Quantum free energy of a double well coupled to two oscillators at T = 1

With ħ and Boltzmann's constant 1, H = (p_x² + p_y² + p_z²)/2 + V on the whole of space, and V = −2x² + 2(−(1/2)x + z)² + (1/2)(−(1/4)x + y)² + (1/2)x⁴. Bound F = −T ln Z, where Z = tr e^(−H/T).

Bounds are rounded outwards (lower ones down, upper ones up), and the gaps between them come from the printed numbers, unless stated otherwise.

Expanded, V = (1/2)x⁴ − (47/32)x² − (1/4)xy − 2xz + (1/2)y² + 2z².

Take a Gaussian state centred at 0 with covariances [7/8, 1/4, 3/8; 1/4, 9/8, 1/8; 3/8, 1/8, 1/2] in position and [7/6, 0, −1/6; 0, 7/6, 0; −1/6, 0, 4/3] in momentum. By Wick, ⟨x⁴⟩ = 147/64, ⟨x²⟩ = 7/8, ⟨xy⟩ = 1/4, ⟨xz⟩ = 3/8, ⟨y²⟩ = 9/8 and ⟨z²⟩ = 1/2, so ⟨H⟩ = 11/6 + 147/128 − 329/256 − 1/16 − 3/4 + 9/16 + 1 = 1879/768. The covariances' product has eigenvalues (n + ½)² = 0.384, 0.928, 1.563, and those Bose occupations give the entropy S = Σ[(n + 1)ln(n + 1) − n ln n] ≈ 2.4895. Any state has ⟨H⟩ − TS ≥ F (Gibbs–Bogoliubov), so F ≤ −0.0428.

Oscillator states |n,m,l⟩ of frequencies 17/7, 1 and 2 about (8/7, 2/7, 4/7) have ⟨H⟩ ≈ 0.1272n² + 2.350n + m + 2l + 0.9158, whose lowest values are 0.916, 1.916, 2.916, 2.916, 3.393, 3.916, 3.916. By Peierls's inequality their Boltzmann factors sum to at most Z, so all those with n, m, l ≤ 9 together give F ≤ 0.2259.

From below, V = (25/32)x² − (1/4)xy − 2xz + (1/2)y² + 2z² − 81/32 + P with P = (1/2)(x² − 9/4)² ≥ 0. Dropping P lowers every level, and leaves a harmonic well with floor −81/32, Hessian [25/16, −1/4, −2; −1/4, 1, 0; −2, 0, 4] and ω² = 0.36408, 1.07144, 5.12697. The floor plus Σ T ln(2 sinh(ω/2T)), about −2.5313 − 0.4901 + 0.0788 + 1.0224, gives F ≥ −1.9202.

Another split, picked for its gap in a larger basis, is V = (49/32)x² − (1/4)xy − 2xz + (1/2)y² + 2z² − 9/2 + P with P = (1/2)(x² − 3)². Now keep P, and let Π project on the harmonic well's states of few quanta. The levels of ΠHΠ bound F from above. Replacing P by the smaller PΠ(ΠPΠ)⁻¹ΠP (Bazley–Fox) bounds it from below, and changes only finitely many harmonic levels, so the rest sum exactly. Gaps are relative to the estimated mean energy above V's minimum, Δ ≈ 3.93.
quanta | states | F ≥ | F ≤ | gap/Δ | time
1 | 4 | −2.062 | 0.542 | 66% | 0.01 s
2 | 10 | −1.507 | −0.018 | 38% | 0.02 s
3 | 20 | −1.099 | −0.324 | 20% | 0.02 s
4 | 35 | −0.860 | −0.456 | 10% | 0.04 s
6 | 84 | −0.672 | −0.560 | 2.8% | 0.1 s
8 | 165 | −0.630 | −0.599 | 0.79% | 0.2 s
11 | 364 | −0.6183 | −0.6135 | 0.12% | 1 s
14 | 680 | −0.61683 | −0.61606 | 0.020% | 4 s
With 84 states the first levels lie in [0.733, 0.741], [0.89, 0.93], [1.72, 1.80], [1.84, 1.89], [2.22, 2.25], [2.64, 2.82], [2.73, 2.82]. With the first split, 84 states would leave an unrounded gap of 9.9% of Δ. That split's harmonic bound beats the first row's lower bound.

These are the bounds on F over a range of temperatures, with each simple method's parameters chosen anew.
T | harmonic: F ≥ | 680 states | Gaussian: F ≤ | Peierls: F ≤
2 | −5.752 | [−4.068, −4.036] | −3.395 | −3.071
1 | −1.921 | [−0.617, −0.616] | −0.042 | 0.226
1/2 | −0.752 | [0.368, 0.369] | 0.776 | 0.831
1/4 | −0.431 | [0.627, 0.628] | 0.864 | 0.906